Casimir bounds for Fe₁₂ as a 12-site fragment of the honeycomb lattice

All 12 sites are Fe³⁺ (s = 5/2). H = Σ J Sᵢ·Sⱼ over 13 bonds (model values, cm⁻¹):
J = 40 on 1–2, 1–3, 2–4, 3–5, 4–6, 5–6, 5–7, 6–8, 7–9, 8–10, 9–10, 9–11, 10–12
Bound E₀, the lowest of its 2.2×10⁹ energies, by splitting H into solvable pieces.

Bounds, including those in the coupled state's steps, are rounded outwards (lower ones down, upper ones up). Gaps, the slack and its shares come from the printed numbers.

If H is a sum of pieces, E₀ is at least the sum of their lowest eigenvalues. S(A) sums the spins on the sites A, so S(A)² = Σ s(s+1) + 2Σ Sᵢ·Sⱼ. Two such spins of sizes a and b, coupled to c (written a ⊗ b → c), have S(A)·S(B) = [c(c+1) − a(a+1) − b(b+1)]/2. Images are under (1 2)(3 4)(5 6)(7 8)(9 10)(11 12).

Minimizing each bond, E₀ ≥ −13×40×(5/2)×(5/2 + 1) = −4550. That would need S₅·S(3,6,7) = −3×8.75 = −26.25, below its minimum −21.25.

A star is a site with some of its neighbours. A linear program shares the couplings among stars:
  20 S₅·S(3,6,7) ≥ −20×(5/2)×(15/2 + 1) = −425; likewise S₆·S(4,5,8)
  20 S₉·S(7,10,11) ≥ −20×(5/2)×(15/2 + 1) = −425; likewise S₁₀·S(8,9,12)
  20 S₁·S(2,3) ≥ −20×(5/2)×(5 + 1) = −300; likewise S₂·S(1,4)
  20 S₅·S(3,7) ≥ −20×(5/2)×(5 + 1) = −300; likewise S₆·S(4,8)
  20 S₉·S(7,11) ≥ −20×(5/2)×(5 + 1) = −300; likewise S₁₀·S(8,12)
  20 S₁·S₃ ≥ −20×(5/2)×(5/2 + 1) = −175; likewise S₂·S₄
Pairs in several pieces get their full J: 2×20 = 40 on 1–2, 1–3, 3–5, 5–6, 5–7, 7–9, 9–10, 9–11 (and pairs equivalent by symmetry). So E₀ ≥ −2×425 − 2×425 − 2×300 − 2×300 − 2×300 − 2×175 = −3850.

Any state's mean energy bounds E₀ from above. A collinear state with 2, 3, 6, 7, 10, 11 down satisfies every bond and gives −13×250 = −3250. In a coupled state Sᵢ acts as gᵢS(A) (projection theorem), with g = 1 at first. Joining A to B adds the energy K times the product S(A)·S(B), where K = Σ J gᵢgⱼ over the bonds between them:
  Align S(2,3) to 5: g = 1/2.
  Align S(4,5,8) to 15/2: g = 1/3.
  Align S(7,10,11) to 15/2: g = 1/3.
  S(7,10,11) with S₉, 15/2 ⊗ 5/2 → 5: product (30 − 63.75 − 8.75)/2 = −21.25, K = 3×40×(1/3) = 40, energy −850; g scales by (63.75 − 21.25)/30 = 17/12 and −5/12.
  S(4,5,8) with S₆, 15/2 ⊗ 5/2 → 5: product (30 − 63.75 − 8.75)/2 = −21.25, K = 3×40×(1/3) = 40, energy −850; g scales by (63.75 − 21.25)/30 = 17/12 and −5/12.
  S(4,5,6,8) with S₁₂, 5 ⊗ 5/2 → 15/2: product (63.75 − 30 − 8.75)/2 = 12.5, K = 0, energy 0; g scales by (30 + 12.5)/63.75 = 2/3 and 1/3.
  S₁ with S(2,3), 5/2 ⊗ 5 → 5/2: product (8.75 − 8.75 − 30)/2 = −15, K = 2×40×(1/2) = 40, energy −600; g scales by (8.75 − 15)/8.75 = −5/7 and 12/7.
  S(1,2,3) with S(7,9,10,11), 5/2 ⊗ 5 → 15/2: product (63.75 − 8.75 − 30)/2 = 12.5, K = 0, energy 0; g scales by (8.75 + 12.5)/63.75 = 1/3 and 2/3.
  S(1,2,3,7,9,10,11) with S(4,5,6,8,12), 15/2 ⊗ 15/2 → 0: product (0 − 63.75 − 63.75)/2 = −63.75, K = 2×40×(2/7)×(17/54) + 2×40×(17/54)×(17/54) + 40×(17/54)×(1/3) > 19.321, energy < −1231.7.
So E₀ ≤ −2×850 − 600 − 1231.7 = −3531.7, with S = 0.

method | certified E₀ | relative gap to −3664.2
13 bonds | ≥ −4550.0 | 24%
+ 22 stars | ≥ −3850.0 | 5.1%
+ mixtures of S(A)², S(B)², S(A)·S(B) on pairs, ≤ 6 connected sites, stars or bicliques (0.4 s) | ≥ −3850.0 | 5.1%
SDP, ⟨O†O⟩ ≥ 0 for O linear in the spins (36 moments, <0.1 s) | ≥ −4550.1 | 24%
SDP, O quadratic (1167 moments, 2 s) | ≥ −3671.5 | 0.20%
collinear | ≤ −3250.0 | 11%
coupled | ≤ −3531.7 | 3.6%
matrix-product state (80 multiplets kept, S = 0, 3 s) | ≤ −3664.2 | 0

Uncertified ⟨Sᵢ·Sⱼ⟩, averaged over images, in the matrix-product state (coupled state in brackets): −7.23 (−7.50) on 1–2, −7.34 (−6.62) on 1–3, −6.93 (−6.41) on 3–5, −6.64 (−7.08) on 5–6, −7.02 (−6.70) on 5–7, −6.92 (−6.70) on 7–9, −6.51 (−7.08) on 9–10, −7.41 (−6.89) on 9–11. The last split's slack, −3664.2 + 3850 = 185.8, divides among its pieces by how far their means in that state (from unrounded correlations) exceed their minima:
piece | mean | minimum | share with images
20 S₁·S₃ | −147 | −175 | 30%
20 S₅·S(3,7) | −279 | −300 | 23%
20 S₉·S(7,11) | −286.6 | −300 | 14%
20 S₅·S(3,6,7) | −411.7 | −425 | 14%
20 S₁·S(2,3) | −291.4 | −300 | 9%
20 S₉·S(7,10,11) | −416.7 | −425 | 9%
Rounding makes the shares total 99%.